# A lower bound from separate bonds, with squares for the couplings between them: 6 electrons in 5 orbitals of the anion C#CN=C[CH2-]

The anion C₄H₄N⁻ (SMILES C#CN=C[CH2-], with its heavy atoms numbered from the left). Bond lengths in Å: N–C4 1.34; C4–C5 1.35; C5–H8 1.08. We keep 6 electrons in 5 atom-centred combinations of RHF/6-31G orbitals, and freeze the other 30. They are 1 = sp(C5→H8), 2 = s(H8), 3 = p(N), 4 = p(C4), 5 = p(C5). Only the Coulomb integrals (pp|qq) and the larger exchange integrals (pq|pq) are kept, and the mean field of the others is included in h.

H = Σ h_pq E_pq + ½ Σ (pq|rs) (E_pq E_rs − δ_qr E_ps), where E_pq = a†_p↑ a_q↑ + a†_p↓ a_q↓. It is defined by these rounded integrals, in units of 10 millihartree, with h_pq = h_qp and (pq|rs) = (qp|rs) = (rs|pq). Any others are zero.
h11 = −212, h22 = −163, h33 = −156, h44 = −167, h55 = −191, h12 = −42, h34 = −15, h35 = 3, h45 = −15
(11|11) = 81, (11|22) = 49, (11|33) = 19, (11|44) = 31, (11|55) = 59, (22|22) = 81, (22|33) = 15, (22|44) = 23, (22|55) = 37, (33|33) = 63, (33|44) = 32, (33|55) = 20, (44|44) = 62, (44|55) = 32, (55|55) = 57
(15|15) = 7

Proved bounds are rounded outwards, the gaps between them come from the printed numbers, and a number after “at most” is rounded up. Means, estimates and other approximate numbers below are rounded one at a time, so a list of them can miss its exact total in the last digit, and one that shows as zero may just be small. The bounds and gains that are used to compare choices come from unrounded coefficients, so a proof with rounded ones can differ from them. Choices that are combined are tuned again together, so their gains do not simply add.

The aim is to bound the lowest energy E of 6 electrons from below, while solving nothing larger than two orbitals. Write E12 for E_pq with p = 1 and q = 2, n1 = E11, T12 = E12 + E21, d1 = n1 (n1 − 1)/2 for double occupation, and |X|² = X†X.

An exchange integral K = (pq|pq) contributes −½ K n_p n_q − 2K S_p·S_q + K P_pq to H, where S_p is the spin in orbital p and P_pq = (E_pq² + E_qp²)/2 moves a pair. Between fragments, count its first term as part of the Coulomb repulsion.

## Choosing the fragments

Keep together pairs of orbitals that form bonds in the Hartree–Fock state, and give each fragment the number of electrons that it has there, rounded:
A: orbitals 1 and 2, joined by h12 = −42, with two electrons
B: orbital 3, with two electrons
C: orbitals 4 and 5, joined by h45 = −15, with two electrons
Solving each bond in the mean field of the rest gives occupations near m = (1.1, 0.9, 2, 0.9, 1.1). The potential that these put on each orbital from the other fragments is (126.95, 91.4, 85.2, 118.8, 134.35). Measure each fragment's excess of electrons Q, and each bond's dipole D, from them:
QA = n1 + n2 − 2, QB = n3 − 2, QC = n4 + n5 − 2
DA = (n1 − n2)/2 − 0.1, DC = (n4 − n5)/2 + 0.1

Then, with the mean field's double counting as the constant,
H = −323.505 + HA + HB + HC + W − 15 T34 + 3 T35 − 14 S1·S5 + 7 P15
HA = −85.05 n1 − 71.6 n2 + 81 d1 + 81 d2 + 49 n1 n2 − 42 T12
HB = −70.8 n3 + 63 d3
HC = −48.2 n4 − 56.65 n5 + 62 d4 + 57 d5 + 32 n4 n5 − 15 T45
W = 17 QA QB + 36.625 QA QC − 19.25 QA DC + 26 QB QC + 4 QB DA + 12 QB DC + 13.25 QC DA − 10.5 DA DC

## A trial state

Each bond's lowest singlet comes from a 3 × 3 matrix. With the electrons created in the order of their orbitals, up before down, the fragments' states are close to
φA = 47|20⟩ + 50|↑↓⟩ − 50|↓↑⟩ + 36|02⟩, with ⟨HA⟩ ≈ −177.88 and ⟨DA²⟩ ≈ 0.40
φB = |2⟩, with ⟨HB⟩ ≈ −78.60
φC = 26|20⟩ + 50|↑↓⟩ − 50|↓↑⟩ + 41|02⟩, with ⟨HC⟩ ≈ −92.86 and ⟨DC²⟩ ≈ 0.30
From the unrounded means, their product Φ has an energy of about −672.84. Mixing in a little of what the couplings do to it, in amounts that are tuned numerically with the whole of H, gives
ψ = (1 + 0.06 DA DC + 0.36 E43 − 0.16 E53) Φ
and summing exactly over its determinants shows that E ≤ −682.83.

## A first bound

Each T lies between −2 and 2, so the hops between fragments contribute at least −36. Each P_pq − 2 S_p·S_q is at least −1, as its two parts act on different occupations, so the exchange contributes at least −7. W has only cross terms, and since 2xy ≥ −x² − y², it becomes a sum of squares once enough of each Q² and D² is added. What is added is subtracted from that fragment's Hamiltonian. The amounts are tuned numerically. A Q² costs nothing so long as the fragment still prefers its own number of electrons, but a D² costs its mean value, so the tuning keeps those small.

Completing squares exactly, with the last Q eliminated, confirms that
W + 50.4 QA² + 18.6 QB² + 27.5 QC² + 6.9 DA² + 10.6 DC² ≥ 0.
Subtract from each fragment's Hamiltonian all the terms that were added for it to complete squares, and also μQ, with μ = 11, which changes nothing as the Q add up to zero. Its lowest levels with each number of electrons, rounded down, are then these.

| fragment | 0 | 1 | 2 | 3 | 4 |
| --- | --- | --- | --- | --- | --- |
| A | −179.67 | −161.96 | −180.74 | −161.61 | −178.97 |
| B | −52.40 | −78.40 | −78.60 | none | none |
| C | −88.11 | −87.02 | −96.40 | −91.07 | −94.81 |

Adding the lowest of each gives E ≥ −323.505 − 36 − 7 − 180.74 − 78.6 − 96.4 = −722.245.

The lower bound is at most 39.42 below the upper bound. Evaluating each nonnegative part in ψ shows where that slack lies.

| part | slack |
| --- | --- |
| the bound on the hops | 20.75 |
| the bound on the exchange | 7.00 |
| the quadratic form | 9.87 |
| fragment A, above its lowest level | 0.13 |
| fragment B, above its lowest level | 0.04 |
| fragment C, above its lowest level | 1.61 |
| rounding of the total and of the rows above | 0.02 |

## What to improve

The couplings lower the energy from Φ to ψ by only about 9.99, as they act at second order, while this bound pays for them at first order. The cure is to use squares whose large part gives zero on Φ.

For the hops, it may help to use each bond's bonding and antibonding orbitals, which are nearly full and nearly empty unless the bond is stretched. Name them after the bond, with a star for antibonding. Before normalizing, simple ones are
A = (1, 1) and A* = (1, −1) on orbitals 1 and 2, with ⟨nA*⟩ ≈ 0.02 in φA
C = (3, 4) and C* = (4, −3) on orbitals 4 and 5, with ⟨nC*⟩ ≈ 0.09 in φC
Between the normalized orbitals, the hops are
−6.6 T(3, C) − 13.8 T(3, C*)

With the best coefficients, better squares would gain this much (computed, not proved).

| better squares for | gain |
| --- | --- |
| the hops as they stand | 21.76 |
| the hops in terms of bonding and antibonding orbitals | 20.43 |
| the exchange | 5.38 |
| the dipoles | 5.87 |

Combined with the exchange and the dipoles, the two ways of treating the hops would gain about 32.84 and 31.83 in all, when tuned together. Treat the hops as they stand, the exchange and the dipoles.

Besides rounding, two things can make a proof fall short: its tuning leaves safety margins, and it doesn't split a coupling between two fragments if either unrounded part would be under a fifth of it.

## Squares for the charge transfer

Let [Q > 0] and [Q < 0] project on too many and too few electrons in the fragment of orbital p. Removing an electron from p either starts from Q > 0 or ends at Q < 0, so, summing over spin,
|α a_p [Q > 0] + τ a_q|²/α + |α′ a_p† [Q < 0] − τ a_q†|²/α′ = τ T_pq + α n_p [Q > 0] + (τ²/α) n_q + α′ (2 − n_p) [Q < 0] + (τ²/α′)(2 − n_q).
The terms with α and α′ act only on ionized fragments, whose levels have room to come down. A hop's coefficient can be split into a part τ for each of its ends, to use the room in both fragments. With tuned values, and rounding up,
−15 T34 + 23.8(2 − n3) [QB < 0] + 9.46(2 − n4) ≥ 0
3 T35 + 2.7(2 − n3) [QB < 0] + 3.34(2 − n5) ≥ 0

## Squares for the exchange

The spin S_p of one orbital in a bond turns the bond's singlet into its triplet. So does the anti-Hermitian spin current S_pq − S_qp, where S_pq = ½ a_p† σ a_q with σ the Pauli matrices. A combination Y of the two annihilates the singlet if, apart from its sign, the current's coefficient is the covalent amplitude divided by the sum of the ionic ones. Rounding that gives
Y1 = S1 − 0.6(S12 − S21)

For a spin S_r in another fragment, summing over components, |α Y_p + ½ τ S_r|²/α = τ S_p·S_r + α |Y_p|² + (τ²/4α) S_r², and α can grow until an excited level of p's fragment comes down to its ground state. With tuned values, and rounding up,
−14 S1·S5 + 40|Y1|² + 1.23 S5² ≥ 0

Removing a pair from orbital p, with b_p = a_p↓ a_p↑, either starts from Q > 0 in its fragment or ends at Q < −1. With brackets for the projectors on these, and e_p = 1 − n_p + d_p for an empty orbital, the squares |α b_p [Q > 0] + τ b_q|²/α + |α′ b_p† [Q < −1] + τ b_q†|²/α′ give, after rounding up,
7 P15 + 33 d1 [QA > 0] + 1.49 d5 + 135 e1 [QA < −1] + 0.37 e5 ≥ 0

## Squares for the dispersion

Give half of each product of two dipoles to each of its bonds. The terms of W with a dipole are then Σ D V, where the fields are
VA = 4 QB + 13.25 QC − 5.25 DC
VC = −19.25 QA + 12 QB − 5.25 DA
D doesn't vanish on a bond's state φ, but the anti-Hermitian current E_pq − E_qp excites φ in nearly the same way. So R = D + y (E_pq − E_qp) nearly annihilates it, when y minimizes the length of Rφ:
RA = DA − 0.41(E12 − E21), with ⟨|RA|²⟩ ≈ 0.000 in φA
RC = DC − 0.33(E45 − E54), with ⟨|RC|²⟩ ≈ 0.005 in φC
The current drops out of the cross term of the square w |R + V/2w|² = w |R|² + D V + V²/4w, because it commutes with V. That replaces D V by −V²/4w, a polarization energy, and subtracts w |R|² from the bond's Hamiltonian. So w can grow until that brings one of the bond's other levels down to φ. Tuning all the coefficients together gives w = 46.5 for A and w = 19.9 for C. What is left of W is its terms with two Q, which we call W′.

## The improved bound

Completing squares exactly, with the last Q eliminated, confirms that
W′ − VA²/186 − VC²/79.6 + 24.6 QA² + 9.3 QB² + 19.9 QC² + 1.4 DA² + 0.5 DC² ≥ 0.
Subtract from each fragment's Hamiltonian all the terms that were added for it to complete squares, and also μQ, with μ = 28, which changes nothing as the Q add up to zero. Its lowest levels with each number of electrons, rounded down, are then these.

| fragment | 0 | 1 | 2 | 3 | 4 |
| --- | --- | --- | --- | --- | --- |
| A | −177.88 | −138.64 | −178.54 | −177.16 | −143.18 |
| B | −34.20 | −78.60 | −78.60 | none | none |
| C | −49.78 | −81.73 | −109.20 | −108.40 | −100.00 |

Adding the lowest of each gives E ≥ −323.505 − 178.54 − 78.6 − 109.2 = −689.845.

The lower bound is at most 7.02 below the upper bound. Evaluating each nonnegative part in ψ shows where that slack lies.

| part | slack |
| --- | --- |
| the squares for T34 | 1.55 |
| the squares for T35 | 1.00 |
| the squares for S1·S5 | 0.59 |
| the squares for P15 | 0.46 |
| the square with RA | 0.14 |
| the square with RC | 0.49 |
| the quadratic form | 0.73 |
| fragment A, above its lowest level | 0.08 |
| fragment B, above its lowest level | 0.00 |
| fragment C, above its lowest level | 1.97 |
| rounding of the total and of the rows above | 0.01 |

## Result

So, rounding outwards, −689.85 ≤ E ≤ −682.83 is proved for this Hamiltonian. The window is 7.02 wide (about 70 millihartree). Diagonalizing in floating point gives E ≈ −684.07, which isn't part of the proof.

# The same method for one C–H σ bond and one Ge–C π bond of germene with its C–H4 bond stretched to 1.65 Å

Germene (CH₄Ge, SMILES C=[GeH2]), with its C–H4 bond stretched from 1.08 to 1.65 Å. Bond lengths in Å: C–Ge 1.80; C–H3 1.08. We keep 4 electrons in 4 atom-centred combinations of RHF/def2-SVP orbitals, and freeze the other 38. They are 1 = sp(C→H3), 2 = s(H3), 3 = p(C), 4 = p(Ge). Only the Coulomb integrals (pp|qq) and the larger exchange integrals (pq|pq) are kept, and the mean field of the others is included in h.

H = Σ h_pq E_pq + ½ Σ (pq|rs) (E_pq E_rs − δ_qr E_ps), where E_pq = a†_p↑ a_q↑ + a†_p↓ a_q↓. It is defined by these rounded integrals, in units of 5 millihartree, with h_pq = h_qp and (pq|rs) = (qp|rs) = (rs|pq). Any others are zero.
h11 = −372, h22 = −290, h33 = −326, h44 = −192, h12 = −82, h13 = −3, h23 = 1, h24 = −2, h34 = −18
(11|11) = 163, (11|22) = 101, (11|33) = 118, (11|44) = 48, (22|22) = 160, (22|33) = 74, (22|44) = 38, (33|33) = 117, (33|44) = 50, (44|44) = 74
(13|13) = 13

The aim is to bound the lowest energy E of 4 electrons from below, while solving nothing larger than two orbitals.

## Choosing the fragments

Keep together pairs of orbitals that form bonds in the Hartree–Fock state, and give each fragment the number of electrons that it has there, rounded:
A: orbitals 1 and 2, joined by h12 = −82, with two electrons
B: orbitals 3 and 4, joined by h34 = −18, with two electrons
Solving each bond in the mean field of the rest gives occupations near m = (1.1, 0.9, 1.1, 0.9). The potential that these put on each orbital from the other fragments is (165.85, 115.6, 189.25, 87). Measure each fragment's excess of electrons Q, and each bond's dipole D, from them:
QA = n1 + n2 − 2, QB = n3 + n4 − 2
DA = (n1 − n2)/2 − 0.1, DB = (n3 − n4)/2 − 0.1

Then, with the mean field's double counting as the constant,
H = −286.475 + HA + HB + W − 3 T13 + T23 − 2 T24 − 26 S1·S3 + 13 P13
HA = −206.15 n1 − 174.4 n2 + 163 d1 + 160 d2 + 101 n1 n2 − 82 T12
HB = −136.75 n3 − 105 n4 + 117 d3 + 74 d4 + 50 n3 n4 − 18 T34
W = 67.875 QA QB + 49.75 QA DB + 23.75 QB DA + 27.5 DA DB

## A trial state

Each bond's lowest singlet comes from a 3 × 3 matrix. With the electrons created in the order of their orbitals, up before down, the fragments' states are close to
φA = 49|20⟩ + 50|↑↓⟩ − 50|↓↑⟩ + 36|02⟩, with ⟨HA⟩ ≈ −417.96 and ⟨DA²⟩ ≈ 0.41
φB = 32|20⟩ + 50|↑↓⟩ − 50|↓↑⟩ + 24|02⟩, with ⟨HB⟩ ≈ −211.96 and ⟨DB²⟩ ≈ 0.24
From the unrounded means, their product Φ has an energy of about −916.42. Mixing in a little of what the couplings do to it, in amounts that are tuned numerically with the whole of H, gives
ψ = (1 − 0.09 DA DB) Φ
and summing exactly over its determinants shows that E ≤ −916.69.

## A first bound

Each T lies between −2 and 2, so the hops between fragments contribute at least −12. Each P_pq − 2 S_p·S_q is at least −1, as its two parts act on different occupations, so the exchange contributes at least −13.

Completing squares exactly, with the last Q eliminated, confirms that
W + 97.1 QA² + 39.8 QB² + 19.1 DA² + 28.2 DB² ≥ 0.
Subtract from each fragment's Hamiltonian all the terms that were added for it to complete squares, and also μQ, with μ = −17, which changes nothing as the Q add up to zero. Its lowest levels with each number of electrons, rounded down, are then these.

| fragment | 0 | 1 | 2 | 3 | 4 |
| --- | --- | --- | --- | --- | --- |
| A | −422.60 | −392.53 | −425.99 | −375.34 | −388.70 |
| B | −193.49 | −207.25 | −220.59 | −217.14 | −217.99 |

Adding the lowest of each gives E ≥ −286.475 − 12 − 13 − 425.99 − 220.59 = −958.055.

The lower bound is at most 41.37 below the upper bound.

| part | slack |
| --- | --- |
| the bound on the hops | 12.00 |
| the bound on the exchange | 13.00 |
| the quadratic form | 14.08 |
| fragment A, above its lowest level | 0.35 |
| fragment B, above its lowest level | 1.93 |
| rounding of the total and of the rows above | 0.01 |

## What to improve

The couplings lower the energy from Φ to ψ by only about 0.27, as they act at second order, while this bound pays for them at first order.

For the hops, it may help to use each bond's bonding and antibonding orbitals, which are nearly full and nearly empty unless the bond is stretched. Before normalizing, simple ones are
A = (1, 1) and A* = (1, −1) on orbitals 1 and 2, with ⟨nA*⟩ ≈ 0.02 in φA
B = (1, 1) and B* = (1, −1) on orbitals 3 and 4, with ⟨nB*⟩ ≈ 0.15 in φB
Between the normalized orbitals, the hops are
−2 T(A, B) − T(A*, B) − 3 T(A*, B*)

With the best coefficients, better squares would gain this much (computed, not proved).

| better squares for | gain |
| --- | --- |
| the hops as they stand | 8.33 |
| the hops in terms of bonding and antibonding orbitals | 11.42 |
| the exchange | 9.67 |
| the dipoles | 15.38 |

Combined with the exchange and the dipoles, the two ways of treating the hops would gain about 35.50 and 37.58 in all, when tuned together. Treat the hops in terms of bonding and antibonding orbitals, the exchange and the dipoles.

## Squares for the hops that Pauli's principle blocks

A hop τ T between two nearly full orbitals p and q can hardly act. Summing over spin, |α a_p† − τ a_q†|²/α = τ T_pq + α (2 − n_p) + (τ²/α)(2 − n_q), in which both new terms nearly vanish on Φ. Between two nearly empty orbitals, use |α a_p + τ a_q|²/α in the same way. With α tuned, and rounding up,
−2 T(A, B) + 4(2 − nA) + (2 − nB) ≥ 0
−3 T(A*, B*) + 6.5 nA* + 1.39 nB* ≥ 0

Bond B doesn't fit that premise well: 2 − nB and nB* both have a mean of about 0.15 in Φ, so its terms don't nearly vanish, and its squares, though still valid, can leave more slack.

## Squares for the charge transfer

With tuned values, and rounding up,
−T(A*, B) + 1.3 nB [QB > 0] + 0.77 nA* + 12(2 − nB) [QB < 0] + 0.09(2 − nA*) ≥ 0

## Squares for the exchange

The spin S_p of one orbital in a bond turns the bond's singlet into its triplet. So does the anti-Hermitian spin current S_pq − S_qp, where S_pq = ½ a_p† σ a_q with σ the Pauli matrices. A combination Y of the two annihilates the singlet if, apart from its sign, the current's coefficient is the covalent amplitude divided by the sum of the ionic ones. Rounding that gives
Y1 = S1 − 0.59(S12 − S21)

With tuned values, and rounding up,
−26 S1·S3 + 90|Y1|² + 1.88 S3² ≥ 0

Removing a pair from orbital p, with b_p = a_p↓ a_p↑, either starts from Q > 0 in its fragment or ends at Q < −1. With brackets for the projectors on these, and e_p = 1 − n_p + d_p for an empty orbital, the squares |α b_p [Q > 0] + τ b_q|²/α + |α′ b_p† [Q < −1] + τ b_q†|²/α′ give
13 P13 + 75 d1 [QA > 0] + 2.26 d3 + 73 e1 [QA < −1] + 2.32 e3 ≥ 0

## Squares for the dispersion

The terms of W with a dipole are then Σ D V, where the fields are
VA = 23.75 QB + 13.75 DB
VB = 49.75 QA + 13.75 DA
D doesn't vanish on a bond's state φ, but the anti-Hermitian current E_pq − E_qp excites φ in nearly the same way. So R = D + y (E_pq − E_qp) nearly annihilates it, when y minimizes the length of Rφ:
RA = DA − 0.42(E12 − E21), with ⟨|RA|²⟩ ≈ 0.001 in φA
RB = DB − 0.28(E34 − E43), with ⟨|RB|²⟩ ≈ 0.003 in φB
Tuning all the coefficients together gives w = 52.1 for A and w = 44.6 for B.

## The improved bound

Completing squares exactly, with the last Q eliminated, confirms that
W′ − VA²/208.4 − VB²/178.4 + 76 QA² + 28.6 QB² + 2.1 DA² + 1.5 DB² ≥ 0.
Subtract from each fragment's Hamiltonian all the terms that were added for it to complete squares, and also μQ, with μ = −15, which changes nothing as the Q add up to zero. Its lowest levels with each number of electrons, rounded down, are then these.

| fragment | 0 | 1 | 2 | 3 | 4 |
| --- | --- | --- | --- | --- | --- |
| A | −415.73 | −418.17 | −419.45 | −418.74 | −398.19 |
| B | −173.19 | −212.96 | −214.48 | −213.58 | −185.01 |

Adding the lowest of each gives E ≥ −286.475 − 419.45 − 214.48 = −920.405.

The lower bound is at most 3.72 below the upper bound.

| part | slack |
| --- | --- |
| the squares for T(A, B) | 0.25 |
| the squares for T(A*, B) | 0.20 |
| the squares for T(A*, B*) | 0.37 |
| the squares for S1·S3 | 1.07 |
| the squares for P13 | 0.55 |
| the square with RA | 0.10 |
| the square with RB | 0.35 |
| the quadratic form | 0.57 |
| fragment A, above its lowest level | 0.20 |
| fragment B, above its lowest level | 0.06 |

## Result

So, rounding outwards, −920.41 ≤ E ≤ −916.69 is proved for this Hamiltonian. The window is 3.72 wide (about 19 millihartree). Diagonalizing in floating point gives E ≈ −917.08, which isn't part of the proof.